Rydberg blockade on a 19-site patch of the kagome lattice, at detuning Δ = 0.5

19 atoms sit on a triangular grid of spacing 1 (dots are empty):
   .   1   .   2
 .   3   4   5   6
   7   .   8   .
 .   9  10  11   .
   .  12   .  13
14  15  16  17   .
  18   .  19   .
A radius of 2.3 blockades 76 pairs. No such pair may be doubly excited. In units of half the Rabi frequency, H = −Σ σˣᵢ − Δk on the allowed configurations, where k counts excited atoms and Δ = 0.5. Bound the lowest energy E₀.

Bounds, including those on Hψ/ψ, ⟨k⟩ and the cliques' levels, are rounded outwards (lower ones down, upper ones up). Widths come from the printed bounds.

Keeping the blockade only inside the cliques {1,3,4,7,8}, {2,5,6}, {9,14}, {10,11,12,13,16,17}, {15,18,19} enlarges the space, which can only lower the energy. Each clique is then a superatom whose drive grows as √size, with lowest level −(0.5 + √(0.25 + 4×6))/2 > −2.713, −(0.5 + √(0.25 + 4×5))/2 = −2.5, −(0.5 + √(0.25 + 4×3))/2 = −2 and −(0.5 + √(0.25 + 4×2))/2 > −1.687, so E₀ ≥ −2.713 − 2.5 − 2×2 − 1.687 = −10.9.

Off-diagonal elements are ≤ 0, so E₀ ≥ min Hψ/ψ for any ψ > 0 (Barta). The N(k) configurations with k excitations leave at most F(k) atoms free to be excited. Take ψ = 0.58ᵏ. Then Hψ/ψ (last column) is lowest for an excited set that leaves the most free:
k | N | such a set | its free atoms | F | −k/0.58 − 0.5k − 0.58F ≥
0 | 1 | {} | {1…19} | 19 | −11.02
1 | 19 | {2} | {3,7,9…19} | 13 | −9.77
2 | 95 | {1,6} | {9,10,12…19} | 10 | −10.25
3 | 139 | {1,6,9} | {13,17,18,19} | 4 | −9
4 | 66 | {1,6,9,18} | {13,17} | 2 | −10.06
5 | 5 | {1,6,9,13,18} | {} | 0 | −11.13
So this ψ gives E₀ ≥ −11.13. From above, ψ = 0.5ᵏ weights the rows by N×0.25ᵏ ≈ 1, 4.75, 5.94, 2.17, 0.258, 0.00488. The unrounded weights give ⟨k⟩ ≥ 1.71336, so E₀ ≤ −(0.5 + 2/0.5)⟨k⟩ ≤ −7.71.

Now let ψ be any function of k. Barta gives E₀ ≥ −9.77 if every ratio r(k) = ψ(k+1)/ψ(k) has F(k)r(k) ≤ 9.77 − 0.5k − k/r(k−1). Rounding each down:
  r(0) = 9.77/19 → 0.514
  r(1) = (9.77 − 0.5 − 1/0.514)/13 → 0.563
  r(2) = (9.77 − 1 − 2/0.563)/10 → 0.521
  r(3) = (9.77 − 1.5 − 3/0.521)/4 → 0.627
  r(4) = (9.77 − 2 − 4/0.627)/2 → 0.695
and finally 9.77 − 2.5 − 5/0.695 ≈ 0.076 ≥ 0. This is a tridiagonal eigenproblem with squared off-diagonals (k+1)F(k) = 19, 26, 30, 16, 10. Rayleigh's upper bound replaces F(k) by its mean (k+1)N(k+1)/N(k), giving 19, 2²×95/19 ≈ 20.0, 3²×139/95 ≈ 13.2, 4²×66/139 ≈ 7.60, 5²×5/66 ≈ 1.89.

Or each excited atom brings its own factor:
atoms | neighbours | factor | true occupation ≈
2, 18 | 2: {1,4,5,6,8} | 0.64 | 0.18
6, 14 | 6: {2,4,5,8,11} | 0.77 | 0.24
1, 19 | 1: {2,3,4,5,7,8} | 0.77 | 0.14
3, 17 | 3: {1,4,5,7,8,9,10} | 0.55 | 0.13
7, 13 | 7: {1,3,4,8,9,10,12} | 0.55 | 0.16
5, 15 | 5: {1,2,3,4,6,8,10,11} | 0.45 | 0.05
4, 16 | 4: {1,2,3,5…11} | 0.22 | 0.01
9, 11 | 9: {3,4,7,8,10,11,12,14,15,16} | 0.64 | 0.08
8, 12 | 8: {1…7,9…13} | 0.22 | 0.01
10 | 10: {3,4,5,7,8,9,11,12,13,15,16,17} | 0.43 | 0.04
Of the 325 configurations, none is worse than the first of these three:
  {4,12} excited, none free: −1 − 2/0.22 ≥ −10.091
  {4,16} excited, none free: −1 − 2/0.22 ≥ −10.091
  {4,13,15} excited, none free: −1.5 − 1/0.22 − 1/0.55 − 1/0.45 ≥ −10.086
So E₀ ≥ −10.091, against −11.13 with one factor.

Barta's and Rayleigh's bounds, each optimized separately, with parameters counted after symmetry and widths relative to the 5.655 that driving provably gains below −2.5:
  ψ(k), from the two tridiagonal eigenvalues (5 parameters): [−9.7634, −7.7989], 35%
  a factor per excited atom (10 parameters): [−10.0488, −8.0793], 35%
  × a function of k (14 parameters): [−9.0957, −8.1026], 18%
  × a factor per free atom (24 parameters): [−8.3362, −8.1507], 3.3%
  × pair factors at distance 2 in the blockade graph (57 parameters, 0.2 s): [−8.2212, −8.1538], 1.2%
  eigenvector (all 325 configurations): [−8.1551, −8.1550]

Elsewhere ψ(k) gives [−3.75, −3.43] at Δ = −4, [−8.65, −6.96] at Δ = 0, [−14.16, −11.63] at Δ = 2 and [−100.50, −100.09] at Δ = 20. For large Δ the ends approach −5Δ − 10/Δ and −5Δ − 1.89/Δ.